The mixture A₃B₂C in a two-dimensional trap, with Gaussian forces

Three bosons A of mass 1, two bosons B of mass 4 and one particle C of mass 3 move in ℝ², each with p²/2m + ½mx² (ħ = ω = 1). A pair at distance r has V = −exp(−r²) for AA, V = exp(−r²) for AB, V = −3 exp(−r²) for AC, V = −exp(−r²) for BB and V = −3 exp(−r²) for BC. E is the ground-state energy.

Bounds, including those on the pairs' levels, are rounded outwards (lower ones down, upper ones up). The gap and percentages come from the printed numbers.

The total mass is 3 + 8 + 3 = 14. Post's identity makes H − 1 a sum of pair terms ½wp² + ½kr² + V, with k = mm′/14 and w = (m + m′)²/(14mm′). Bazley's projection certifies their levels.
pair | number | k | w | √(wk) | first order | level ≥
AA | 3 | 1/14 | 2/7 | 0.1429 | 0.1429 − 0.3333 | −0.3711
AB | 6 | 2/7 | 25/56 | 0.3571 | 0.3571 + 0.4444 | 0.6962
AC | 3 | 3/14 | 8/21 | 0.2857 | 0.2857 − 1.2857 | −1.6485
BB | 1 | 8/7 | 2/7 | 0.5714 | 0.5714 − 0.6667 | −0.1338
BC | 2 | 6/7 | 7/24 | 0.5000 | 0.5000 − 1.8947 | −1.7119
So E ≥ 1 − 3 × 0.3711 + 6 × 0.6962 − 3 × 1.6485 − 0.1338 − 2 × 1.7119 = −4.4392.

The internal kinetic energy of A₃ and B₂ can be reshared, since any normalized mix of pᵢ − P/N, pⱼ − P′/N′ and two species' relative momentum is conjugate to r, with P and P′ their total momenta. A share s from N bosons of total mass M gives like pairs w = 4s/M, and n unlike pairs √w = Σ√(s(N − 1)²/Mn) + √((M + M′)²/14MM′n). A gives 0.365 (was 3/14) to AA, 0.056 (was 4/7) to AB and 0.579 (was 3/14) to AC; B gives 0.044 (was 3/14) to AB, 0.483 (was 4/7) to BB and 0.473 (was 3/14) to BC (0.65 s to optimize).
pair | w, rounded down | √(wk) | first order | level ≥
AA | 0.365 × 4/3 ≥ 0.48666 | 0.1864 | 0.1864 − 0.2770 | −0.2335
AB | [√(0.056 × 2/9) + √(0.044 × 1/48) + √(121/2016)]² ≥ 0.14963 | 0.2068 | 0.2068 + 0.5802 | 0.5954
AC | [√(0.579 × 4/9) + √(2/21)]² ≥ 0.66567 | 0.3777 | 0.3777 − 1.0860 | −1.2935
BB | 0.483 × 1/2 ≥ 0.24150 | 0.5254 | 0.5254 − 0.6851 | −0.1983
BC | [√(0.473 × 1/16) + √(121/672)]² ≥ 0.35553 | 0.5520 | 0.5520 − 1.8248 | −1.5920
Now E ≥ 1 − 3 × 0.2335 + 6 × 0.5954 − 3 × 1.2935 − 0.1983 − 2 × 1.5920 = −3.3909.

From above take exp(−½Σar²), with a = 0.26 for AA, 0.13 for AB, 0.79 for AC, 1.7 for BB and 1.8 for BC. A pair has ⟨r²⟩ = R and ⟨exp(−r²)⟩ = (1 + R)^(−1), where R is its resistance in a network of conductances a. Modes within A have stiffness 3 × 0.26 + 2 × 0.13 + 1 × 0.79 = 1.83 and within B have stiffness 3 × 0.13 + 2 × 1.7 + 1 × 1.8 = 5.59. Energies are rounded up.
pair | R | (1/2)a(1/m + 1/m′) | (1/2)kR | ⟨V⟩ | all such pairs
AA | 2/1.83 ≈ 1.0929 | 0.2600 | 0.0391 | −0.4778 | −0.5361
AB | (2/3)/1.83 + (1/2)/5.59 + 1/2.209 ≈ 0.9064 | 0.0813 | 0.1295 | 0.5246 | 4.4124
AC | (2/3)/1.83 + 1/3.011 ≈ 0.6964 | 0.5267 | 0.0747 | −1.7684 | −3.5010
BB | 2/5.59 ≈ 0.3578 | 0.4250 | 0.2045 | −0.7364 | −0.1069
BC | (1/2)/5.59 + 1/4.187 ≈ 0.3283 | 0.5250 | 0.1407 | −2.2585 | −3.1856
With the centre of mass, E ≤ −1.9172.

So −3.3909 ≤ E ≤ −1.9172. The gap 1.4737 is 9.8% of the trial state's Σ|⟨V⟩| = 15.1, and resharing closed 42% of Post's. Gaussians of the unrounded widths overshoot the reshared levels by totals of 0.0524 for AA, 0.8474 for AB, 0.2332 for AC, 0.0039 for BB and 0.0314 for BC, leaving 0.3054 for the trial state's extra kinetic energy and rounding. Attraction wins, as E is below the free 6. Without the trap this state has internal energy −4.521 or less, so some of the atoms bind by themselves.

Changing only AB gives:
V for AB | A's share to AB | Post | reshared | upper
−exp(−r²) | 0.3 | −9.665 | −9.348 | −9.154
0.5 exp(−r²) | 0.043 | −5.300 | −4.261 | −3.564
2 exp(−r²) | 0.094 | −3.399 | −2.518 | 0.925